Anticommutation bounds for the Kitaev model on a ring of 15

With Pauli matrices X, Y, Z on 15 sites, H is the sum of
−2XᵢXⱼ on i–j = 1–15, 2–3, 4–5, 6–7, 9–10, 13–14
−YᵢYⱼ on i–j = 8–9, 10–11, 12–13
−ZᵢZⱼ on i–j = 1–2, 3–4, 5–6, 7–8, 11–12, 14–15
Bound its lowest eigenvalue E₀.

Bounds are rounded outwards (lower ones down, upper ones up). Percentages come from the printed bounds.

The 15 terms alone give E₀ ≥ −6×2 − 9×1 = −21. If strings P anticommute in pairs, (Σ cP)² = Σ c². Split H into such groups, and add up their minima:
  −2X₁X₁₅ − Z₁₄Z₁₅ ≥ −√5
  −2X₂X₃ − Z₁Z₂ ≥ −√5
  −2X₄X₅ − Z₅Z₆ ≥ −√5
  −2X₆X₇ − Z₇Z₈ ≥ −√5
  −2X₉X₁₀ − Y₈Y₉ ≥ −√5
  −2X₁₃X₁₄ − Y₁₂Y₁₃ ≥ −√5
  −Y₁₀Y₁₁ − Z₁₁Z₁₂ ≥ −√2
  −Z₃Z₄ ≥ −1
So E₀ ≥ −6×√5 − √2 − 1 ≥ −15.831.

Halving some terms between two groups does better:
  −2X₁X₁₅ − Z₁₄Z₁₅ ≥ −√5
  −2X₂X₃ − Z₁Z₂ ≥ −√5
  −2X₄X₅ − Z₃Z₄ ≥ −√5
  −X₆X₇ − Z₅Z₆ ≥ −√2
  −X₆X₇ − Z₇Z₈ ≥ −√2
  −2X₉X₁₀ − Y₈Y₉ ≥ −√5
  −2X₁₃X₁₄ − Y₁₂Y₁₃ ≥ −√5
  −Y₁₀Y₁₁ − Z₁₁Z₁₂ ≥ −√2
So E₀ ≥ −5×√5 − 3×√2 ≥ −15.423.

From above, take a stabilizer state with X₁X₁₅ = X₂X₃ = X₄X₅ = X₆X₇ = X₉X₁₀ = X₁₃X₁₄ = Z₁₁Z₁₂ = +1. The other 8 terms average 0, as each anticommutes with one of these (Y₈Y₉ with X₉X₁₀, Y₁₀Y₁₁ with X₉X₁₀, Y₁₂Y₁₃ with X₁₃X₁₄, Z₁Z₂ with X₁X₁₅, Z₃Z₄ with X₂X₃, Z₅Z₆ with X₄X₅, Z₇Z₈ with X₆X₇, Z₁₄Z₁₅ with X₁X₁₅). So E₀ ≤ −6×2 − 1 = −13.

A Lanczos vector on 32,768 states certifies E₀ ≤ −14.36007. Relative to that upper bound, the groups are 7.4% off and the stabilizer state 9.5%. A moment bound minimizes ⟨H⟩ requiring only ⟨O†O⟩ ≥ 0, for O in the span of 1 and:
  the 45 single Paulis (15 moments after symmetry): no gain over −21
  the 15 terms, knowing only which anticommute (Lovász): E₀ ≥ −15.252, 6.2% off
  the terms, with their true products (105 moments): E₀ ≥ −15.252, 6.2% off
  + all strings on a site or bond (120 moments): E₀ ≥ −15.252, 6.2% off
  + products of touching terms (195 moments, 0.1 s): E₀ ≥ −14.457, 0.67% off
  + products of any two terms (1070 moments, 1 s): E₀ ≥ −14.371, 0.076% off

Uncertified means of each type of term:
term | Lovász | last relaxation | a ground state
XX | 0.856 | 0.894 | 0.898
YY | 0.547 | 0.424 | 0.417
ZZ | 0.557 | 0.395 | 0.389